The dipole moment μ_z of benzothiophene from density matrices under an energy cap

Benzothiophene, C₈H₆S, has the SMILES c1ccc2sccc2c1, whose order numbers its heavy atoms. It is held planar, with these (y, z) in Å: C1 (0.50, −2.00), C2 (−0.90, −1.98), C3 (−1.60, −0.78), C4 (−0.89, 0.42), S5 (−1.50, 2.02), C6 (0.07, 2.69), C7 (1.06, 1.76), C8 (0.53, 0.42), C9 (1.22, −0.81). Hydrogens lie on the outer bisectors, with C–H = 1.09 Å. Ĥ is the Coulomb Hamiltonian of 8 of its 10 valence π electrons (62 electrons in all are frozen) in 8 orbitals: π₂² π₃² π₄² π₅² of Hartree–Fock (RHF) in 6-31G, and the 4 virtual π combinations closest to the STO-3G space. Its rounded integrals define a finite-basis problem, not the continuum one. Energies are in mEh, with totals counted from E(RHF) = −703.791 Eh. The Fock levels are π₂ −459, π₃ −390 (19% each on C7 and S5), π₄ −320 (22% each on C1 and C4), π₅ −297, π₆ 184 (25% on C6), π₇ 227 (29% each on C1 and C4), π₈ 313 (33% on C7) and π₉ 461 (21% on C8). Percentages are uncertified weights of orbitals on atoms and, below, of vectors in excitations i → a of the RHF determinant (only the largest are listed).

ψ is the lowest of 1764 ¹A′ states (in Cs), and A is the dipole moment μ_z, Σqz over all charges q, about the centre of nuclear charge (in D). Operators are projected on these states. Enclose ⟨A⟩ in ψ by semidefinite programs over the 1108 elements of the one- and two-electron density matrices, given the electron number N, the spin S and an upper bound U on the energy. Bounds are rounded outwards. Widths are taken from the printed bounds; other table entries, intermediate steps and diagnostics use unrounded values.

The one-electron matrix of A has the rounded eigenvalues −10.3, −7, −4.5, −0.05, 4.4, 5.8, 10.6, 11.6, and the frozen electrons add −5.4. Filling the unrounded ones from either end with 4 pairs gives A₋ = −50 ≤ A ≤ A₊ = 60. Shell by shell, RHF gives −5.412 (frozen electrons) + 2×1.551 (π₂) − 2×0.729 (π₃) + 2×1.998 (π₄) − 2×0.307 (π₅) ≈ −0.4. Every state has ⟨O†O⟩ ≥ 0 for O ~ aa (D), a†a† (Q) and a†a (G), and ⟨O†O + OO†⟩ ≥ 0 for aaa (T1). For O ~ a†a that keep its spin and spatial symmetry, the eigenstate ψ also obeys 28 Brillouin equations ⟨[Ĥ, O]⟩ = 0 (B) and, being the lowest, stability, ⟨[O†, [Ĥ, O]]⟩ ≥ 0 (St). So ⟨A⟩ lies between the extremes of A over all density matrices that pass these tests and have ⟨Ĥ⟩ ≤ U; no gap is needed. With U = −71.76, from full CI, verified dual solutions give these intervals, whose widths are in units of 0.0433, the distance from RHF's −0.3846 to the uncertified true −0.4279:
conditions | largest block | seconds | energy ≥ | ⟨A⟩ | width
D and occupations ≤ 2 | 36 | 1.6 | −1751 | [−44, 47] | 2100
DQ | 36 | 1.8 | −506 | [−10, 15] | 580
DQG | 64 | 3.8 | −88 | [−3.3, 2.9] | 140
DQG + B | 64 | 3.5 | −88 | [−1.5, 1.1] | 60
DQG + T1 | 168 | 11 | −76.6 | [−2.1, 1.3] | 79
DQG + T1 + B | 168 | 10 | −76.6 | [−1.0, 0.3] | 30

B removes 58% of the DQG width. It cannot raise the energy bound, since the relaxed set is closed under orbital rotations. T1 takes the distance from that bound to U from 16.24 to 4.84, for which a square-root law predicts a width of 6.2×√(4.84/16.24) ≈ 3.4; it is 3.4. Keeping occupations between 0 and 2, DQG + B gives [−2.4, 1.8] without D, [−2.0, 1.7] without Q and [−8, 14] without G.

On states of this N and S, with the squares O†O sorted by O's spin, the DQG certificates read, with rounded multipliers, A + 3.3 ⪰ 0.0998(U − Ĥ) + squares, whose mean in ψ includes 50% from singlet G, 22% from triplet G and 14% from singlet D; and 2.9 − A ⪰ 0.104(U − Ĥ) + squares, whose mean in ψ includes 50% from singlet G, 22% from triplet G and 12% from singlet Q. DQG's extreme one-electron density matrices (uncertified) differ most in:
element | of A | at the minimum | in ψ | at the maximum
π₅–π₆ | 3.8 | −0.143 | −0.002 | 0.158
π₄–π₆ | 2.8 | −0.113 | −0.004 | 0.081
π₄–π₇ | 3 | −0.084 | −0.004 | 0.105
π₅–π₇ | 2.3 | −0.080 | 0.004 | 0.103
The minimum has |⟨[Ĥ, O]⟩| = 140 for the rotation of π₅ into π₆, and a violated doublet T1 condition, led by a(π₅) a(π₅) a(π₈). The maximum has |⟨[Ĥ, O]⟩| = 140 for the rotation of π₅ into π₆, and a violated doublet T1 condition, led by a(π₃) a(π₃) a(π₈).

Looser caps give these intervals, beside the extremes over genuine states under the same cap:
cap U | all ¹A′ states (uncertified) | DQG | DQG + B | DQG + B + St
none | – | [−50, 60] | [−44, 58] | [−22, 29]
0 (RHF) | [−7, 6] | [−8, 8] | [−3.8, 3.8] | [−3.8, 3.8]
−66.9 (CISD) | [−2.1, 1.3] | [−3.8, 3.4] | [−1.7, 1.3] | [−1.7, 1.3]
−71.76 (full CI) | [−0.51, −0.35] | [−3.3, 2.9] | [−1.5, 1.1] | [−1.5, 1.1]

Under the RHF cap, DQG + B gives a narrower interval than perfect knowledge of which density matrices belong to states would. With no cap, B and St leave 46% of DQG's interval, and B alone 93%. Every interval contains the RHF value, −0.38, so the direction of the correlation shift is not decided. The sign of ⟨A⟩ is left open.